Ground-state positivity for an Ising–XXZ model on a star with five arms

Each site has a spin ½ with Pauli matrices X, Y, Z, and a string is a product of these. Without a trial state, bound ⟨O⟩ from below in every ground state, for
  H = 3Z₁Z₂ + 3Z₁Z₃ + 3Z₁Z₄ + 3Z₁Z₅ + 3Z₁Z₆ + X₁X₂ + Y₁Y₂
    O = −Z₁Z₃

Lower bounds are rounded down. Percentages come from the rounded numbers as printed.

No operator A can lower a ground state's energy E₀, so ⟨A†[H, A]⟩ = ⟨A†(H − E₀)A⟩ ≥ 0. Write Re for the Hermitian part. Squares have nonnegative means in any state. Take
  A₁ = X₂ − iZ₁Y₂
    [H, A₁] = 6iZ₁Y₂ − 6X₂ + 2X₁ − 2iY₁Z₂
    Re(A₁†[H, A₁]) = −12 − 12Z₁Z₂ + 4X₁X₂ − 4Y₁Y₂
  A₂ = 9Y₃ + 7iZ₁X₃
    [H, A₂] = −54iZ₁X₃ − 42Y₃ + 14Y₁X₂X₃ − 14X₁Y₂X₃
    Re(A₂†[H, A₂]) = −756 − 780Z₁Z₃ − 98X₁X₂ − 98Y₁Y₂
  A₃ = 4 + 7Y₁Y₂ + 6iX₁Y₂Z₃
    A₃†A₃ = 101 + 56Y₁Y₂ + 84Z₁Z₃
Let W = 49Re(A₁†[H, A₁]) + 2Re(A₂†[H, A₂]) + 7A₃†A₃, and compare it with O term by term:
operator | coefficient in W | in 972·O
Z₁Z₃ | 2·(−780) + 7·84 = −972 | −972
Z₁Z₂ | 49·(−12) = −588 | 0
X₁X₂ | 49·4 + 2·(−98) = 0 | 0
Y₁Y₂ | 49·(−4) + 2·(−98) + 7·56 = 0 | 0
1 | 49·(−12) + 2·(−756) + 7·101 = −1393 | 0
So 972·O = W + 1393 + 588Z₁Z₂. As ⟨W⟩ ≥ 0 and no string's mean exceeds 1 in size, ⟨O⟩ ≥ (1393 − 588)/972 = 805/972 ≥ 0.8281.

Numerically (uncertified) the least mean is 0.986, of which the bound proves 84%.